Ising model on the breathing pyrochlore lattice, with J₁, J₂, J₄, J₄′, J₅ and J₆

The infinite breathing pyrochlore lattice has sites (0,0,0), (2,2,0), (2,0,2), (0,2,2), repeated with periods (5,5,0), (5,0,5) and (0,5,5), with metric R² = x² + y² + z². Each site has a spin σ = ±1, and H = Σ J σᵢσⱼ, counting each pair once, with couplings labelled by symmetry class.

class | R² | example | pairs per site
1 | 8 | (0,0,0) to (2,2,0) | 3/2
2 | 18 | (−3,−3,0) to (0,0,0) | 3/2
4 | 50 | (0,0,0) to (−5,5,0) | 3
4′ | 50 | (0,0,0) to (5,5,0) | 3
5 | 58 | (7,−3,0) to (0,0,0) | 3
6 | 68 | (0,0,0) to (−8,2,0) | 3

Bound the ground-state energy per site, E₀, for (J₁, J₂, J₄, J₄′, J₅, J₆) = (−4, 2, 3, −4, 1, 3) and (8, −5, −3, 3, 3, 3).

With spatial averages C = ⟨σᵢσⱼ⟩, the energy per site is E = (3/2)J₁C₁ + (3/2)J₂C₂ + 3J₄C₄ + 3J₄′C₄′ + 3J₅C₅ + 3J₆C₆. An inequality that holds in every state of a small cluster can be averaged over all the cluster's symmetry images. That makes it a linear constraint on these moments in any configuration, periodic or not. Below, a, b, c, … are the values on a cluster's sites, in order, and brackets give the classes of their pairs. Each step adds a constraint that the last optimum violates, and minimizes E again. The steps were picked from a wider search, with the final certificate known.

For (−4, 2, 3, −4, 1, 3), E = −6C₁ + 3C₂ + 9C₄ − 12C₄′ + 3C₅ + 9C₆. Term by term, E ≥ −42 at the moments (C₁, C₂, C₄, C₄′, C₅, C₆) = (1, −1, −1, 1, −1, −1).
On the tetrahedron a (5,−3,2), b (0,2,2), c (0,0,0), d (7,−3,0) [bc, da in class 1; ab in 4′; cd in 5], one of a = b, b = c, c ≠ d, d = a must fail. Their failure rates obey (1 − C₄′)/2 + 2(1 − C₁)/2 + (1 + C₅)/2 ≥ 1, or L₁ = 2 − 2C₁ − C₄′ + C₅ ≥ 0. It was −2 at the last optimum; now linear programming gives E ≥ −36 at (1, −1, −1, 1, 1, −1).
On the 6-site cluster a (−3,0,−3), b (−3,−3,0), c (0,0,0), d (2,2,0), e (−3,5,2), f (−3,2,5), add these lines, whose means follow the arrows:
  −2cd → −2C₁
  ab + ef → 2C₂
  ae + bf → 2C₄
  −bd − 3df → −4C₄′
  af + be → 2C₆
  2cf − (ad + de) → 0, in a further class 3, with R² = 38
Over 2⁶ states the least sum is −4, so L₂ = 2 − C₁ + C₂ + C₄ − 2C₄′ + C₆ ≥ 0. It was −4; now E ≥ −24 at (1/3, 1, −1, 1/3, −1, −1).
On the tetrahedron a (−8,5,−3), b (−8,0,2), c (0,0,0), d (0,7,−3) [ab in 4′; cd in 5; bc, da in 6], one of a = b, b ≠ c, c ≠ d, d ≠ a must fail. Their failure rates obey (1 − C₄′)/2 + 2(1 + C₆)/2 + (1 + C₅)/2 ≥ 1, or L₃ = 2 − C₄′ + C₅ + 2C₆ ≥ 0. It was −4/3; now E ≥ −21 at (1, 1, −1, 0, 0, −1).
On (7,0,−3), (2,−8,0), (0,0,0) [ac in 5; bc in 6; ab in a further class 8, with R² = 98], ⟨(a+b+c)²⟩ = 3 + 2C₅ + 2C₆ + 2C₈ ≥ 1, as the sum is odd, so 1 + C₅ + C₆ + C₈ ≥ 0. On a (0,−3,−3), b (−3,−3,0), c (0,0,0), d (−8,2,0), e (−5,5,0) [ab, ac, bc, de in 2; bd, ce in 4; be, cd in 6; ad, ae in 8], ⟨(b+c+d+e−a)²⟩ = 5 + 4C₄ + 4C₆ − 4C₈ ≥ 1, so 1 + C₄ + C₆ − C₈ ≥ 0. Adding these two cancels C₈ and leaves L₄ = 2 + C₄ + C₅ + 2C₆ ≥ 0. It was −1, but (0, 1, −1, 1, −1, 0) still reaches −21.
On a (5,0,−5), b (0,5,−5), c (7,0,−3), d (2,5,−3), e (0,0,0), f (2,2,0), g (5,5,0), add:
  −ef − 2(ac + bd) → −5C₁
  fg → C₂
  3(ab + ae + be) → 9C₄
  −2cd − 3(ag + bg + eg) → −11C₄′
  −2ce → −2C₅
  2cg − (af + bf) → 0, in class 3
Over 2⁷ states the least sum is −8, so L₅ = 8 − 5C₁ + C₂ + 9C₄ − 11C₄′ − 2C₅ ≥ 0. It was −9; now E ≥ −516/31 at (9/31, −5/31, −13/31, 13/31, −1, −9/31).
On the tetrahedron a (0,0,0), b (0,2,2), c (7,5,2), d (7,−3,0) [ab in 1; bc, da in 5; cd in 6], one of a = b, b ≠ c, c ≠ d, d ≠ a must fail. Their failure rates obey (1 − C₁)/2 + 2(1 + C₅)/2 + (1 + C₆)/2 ≥ 1, or L₆ = 2 − C₁ + 2C₅ + C₆ ≥ 0. It was −18/31; now E ≥ −33/2 at (3/4, 1/4, −1/4, 1/4, −1/4, −3/4).
The certificate is E + 33/2 = (3/8)L₁ + (5/2)L₂ + (9/8)L₃ + 2L₄ + (1/2)L₅ + (1/4)L₆, in which no term is negative. From above, a search of periodic cells suggests σ = −1 only at (0,−3,−3), (−3,0,−3), (2,5,−3), (−3,−3,0), (0,0,0), (2,2,0), (5,5,0), (2,0,2), (0,2,2), (7,5,2), (5,7,2), (0,−5,5), (2,−3,5), (5,0,5), (7,2,5), (5,2,7), with periods (10,10,0), (10,0,10), (0,10,10) (32-site cell). Per cell 6 of 48, 18 of 48, 60 of 96, 36 of 96, 60 of 96 and 84 of 96 pairs are antiparallel, which matches the optimum, so E₀ = −33/2.
Relative to the ordering energy (a uniformly random configuration’s energy minus this one’s), 33/2, the gap went 155%, 118%, 45%, 27%, 27%, 0.88%, 0, and dropping one constraint reopens it to 0.53% (L₁), 19% (L₂), 9.1% (L₃), 13% (L₄), 27% (L₅) or 0.88% (L₆). The simpler choice of σ = −1 only at (0,−3,−3), (2,5,−3), (−3,−3,0), (0,0,0), (2,2,0), (5,5,0), (7,7,0), (−3,−5,2), (2,0,2), (0,2,2), (0,−5,5), (0,−3,7), with periods (5,0,5), (−5,5,10), (5,15,−10) (24-site cell) has moments (2/3, 1/3, −2/9, 1/3, −1/3, −2/3), so the certificate's nonzero terms are L₂ = 1/9 and L₄ = 1/9, and it lies (5/2)·(1/9) + 2·(1/9) = 1/2 above the lower bound.

For (8, −5, −3, 3, 3, 3), E = 12C₁ − (15/2)C₂ − 9C₄ + 9C₄′ + 9C₅ + 9C₆. With L₁ to L₆, E ≥ −111/2 at (−1, 1, 1, −1, −1, −1).
On (7,−3,0), (0,0,0), (5,5,0) [bc in 4′; ab in 5; ac in 6], (a+b+c)² ≥ 1 gives L₇ = 1 + C₄′ + C₅ + C₆ ≥ 0. It was −2; now E ≥ −75/2 at (−1, 1, 1, −1, −1, 1).
On (0,0,0), (2,2,0), (2,0,2) [all pairs in class 1], (a+b+c)² ≥ 1 gives L₈ = 1 + 3C₁ ≥ 0. It was −2; now E ≥ −59/2 at (−1/3, 1, 1, −1, −1, 1).
On (0,0,0), (−8,2,0), (0,2,2) [ac in 1; ab, bc in 6], (a−b+c)² ≥ 1 gives L₉ = 1 + C₁ − 2C₆ ≥ 0. It was −4/3, but (−1/3, 1, 1, −1, −1/3, 1/3) still reaches −59/2.
On (−3,−3,0), (0,0,0), (−8,2,0) [ab in 2; ac in 4; bc in 6], (b+c−a)² ≥ 1 gives L₁₀ = 1 − C₂ − C₄ + C₆ ≥ 0. It was −2/3; now E ≥ −49/2 at (−1/3, 1/3, 1, −1, −1/3, 1/3).
On (7,0,−3), (0,0,0), (5,5,0) [ac in 3; bc in 4′; ab in 5], (a+b+c)² ≥ 1 gives 1 + C₄′ + C₅ + C₃ ≥ 0. On a (−5,2,−3), b (0,0,0), c (−8,2,0), d (−3,7,0), e (0,2,2) [be in 1; ac in 2; ab, ad, de in 3; ae in 4; cd in 4′; bd in 5; bc, ce in 6], ⟨(b+c+d+e−a)²⟩ = 5 + 2C₁ − 2C₂ − 2C₄ + 2C₄′ + 2C₅ + 4C₆ − 2C₃ ≥ 1, so 2 + C₁ − C₂ − C₄ + C₄′ + C₅ + 2C₆ − C₃ ≥ 0. Adding these two cancels C₃ and leaves L₁₁ = 3 + C₁ − C₂ − C₄ + 2C₄′ + 2C₅ + 2C₆ ≥ 0. It was −2/3; now E ≥ −43/2 at (−1/3, 1/3, 1, −1, 0, 1/3).
On a (−3,0,−3), b (−5,2,−3), c (−3,−3,0), d (0,0,0), e (−8,2,0), f (0,2,2), add:
  df → C₁
  −(ac + be + cd) → −3C₂
  −bf − 2ce → −3C₄
  de + ef → 2C₆
  ae + bc − (bd + cf) → 0, in class 3
Over 2⁶ states the least sum is −3, so L₁₂ = 3 + C₁ − 3C₂ − 3C₄ + 2C₆ ≥ 0. It was −2/3; now E ≥ −125/6 at (−1/3, 1/9, 1, −1, −1/9, 1/3).
On a (−3,0,−3), b (−3,−3,0), c (0,0,0), d (2,2,0), e (2,0,2), f (0,2,2), add:
  cd + ce + cf + de + df + ef → 6C₁
  ac − 2ab → −C₂
  2bd + ae → 3C₄′
  af − ad → 0, in class 3
Over 2⁶ states the least sum is −4, so L₁₃ = 4 + 6C₁ − C₂ + 3C₄′ ≥ 0. It was −10/9, but (−1/3, 1/9, 1, −17/27, −13/27, 1/3) still reaches −125/6.
On (7,0,−3), (5,−5,0), (0,0,0) [ab in 3; bc in 4; ac in 5], (a−b+c)² ≥ 1 gives 1 − C₄ + C₅ − C₃ ≥ 0. On (0,0,0), (−3,7,0), (−5,0,5) [ac in 4; ab in 5; bc in a further class 7, with R² = 78], (a+b−c)² ≥ 1 gives 1 − C₄ + C₅ − C₇ ≥ 0. On a (0,−3,−3), b (7,−3,0), c (0,0,0), d (2,0,2), e (0,2,2) [cd, ce, de in 1; ac in 2; ad, bd in 3; ae in 4′; ab, bc in 5; be in 7], ⟨(a+b+c+d+e)²⟩ = 5 + 6C₁ + 2C₂ + 2C₄′ + 4C₅ + 4C₃ + 2C₇ ≥ 1, so 2 + 3C₁ + C₂ + C₄′ + 2C₅ + 2C₃ + C₇ ≥ 0. Adding these three with weights 2, 1 and 1 cancels C₃ and C₇ and leaves L₁₄ = 5 + 3C₁ + C₂ − 3C₄ + C₄′ + 5C₅ ≥ 0. It was −52/27; now E ≥ −79/4 at (−1/3, 5/6, 5/18, −7/18, −13/18, 1/3).
The certificate is E + 79/4 = (7/16)L₈ + (99/32)L₁₁ + (45/32)L₁₂ + (3/4)L₁₃ + (9/16)L₁₄. Take σ = −1 only at (0,−3,−3), (−3,0,−3), (−3,−3,0), (0,0,0), (−8,2,0), (−5,5,0), (−8,0,2), (0,2,2), (−3,5,2), (5,7,2), (0,−5,5), (−5,0,5), (−3,2,5), (0,5,5), (0,−3,7), (5,2,7), with periods (10,10,0), (10,0,10), (0,10,10) (32-site cell). Per cell 32 of 48, 12 of 48, 24 of 96, 72 of 96, 72 of 96 and 40 of 96 pairs are antiparallel, and the moments are (−1/3, 1/2, 1/2, −1/2, −1/2, 1/6), so E₀ = −79/4.
Relative to the ordering energy, 79/4, the gap went 181%, 90%, 49%, 49%, 24%, 8.9%, 5.5%, 5.5%, 0, and dropping one constraint reopens it to 2.7% (L₈), 6.0% (L₁₁), 4.7% (L₁₂), 4.6% (L₁₃) or 5.5% (L₁₄). The simpler choice of σ = −1 only at (0,2,−8), (0,−3,−3), (2,5,−3), (−3,−3,0), (0,0,0), (−8,2,0), (2,0,2), (−3,5,2), with periods (5,0,5), (5,10,−5), (−5,10,5) (16-site cell) has moments (−1/3, 1/3, 1/2, −1/3, −1/2, 1/6), so the certificate's nonzero terms are L₁₁ = 1/2, L₁₂ = 1/2 and L₁₃ = 2/3, and it lies (99/32)·(1/2) + (45/32)·(1/2) + (3/4)·(2/3) = 11/4 above the lower bound.

The searches whose results were kept took 0.7 s.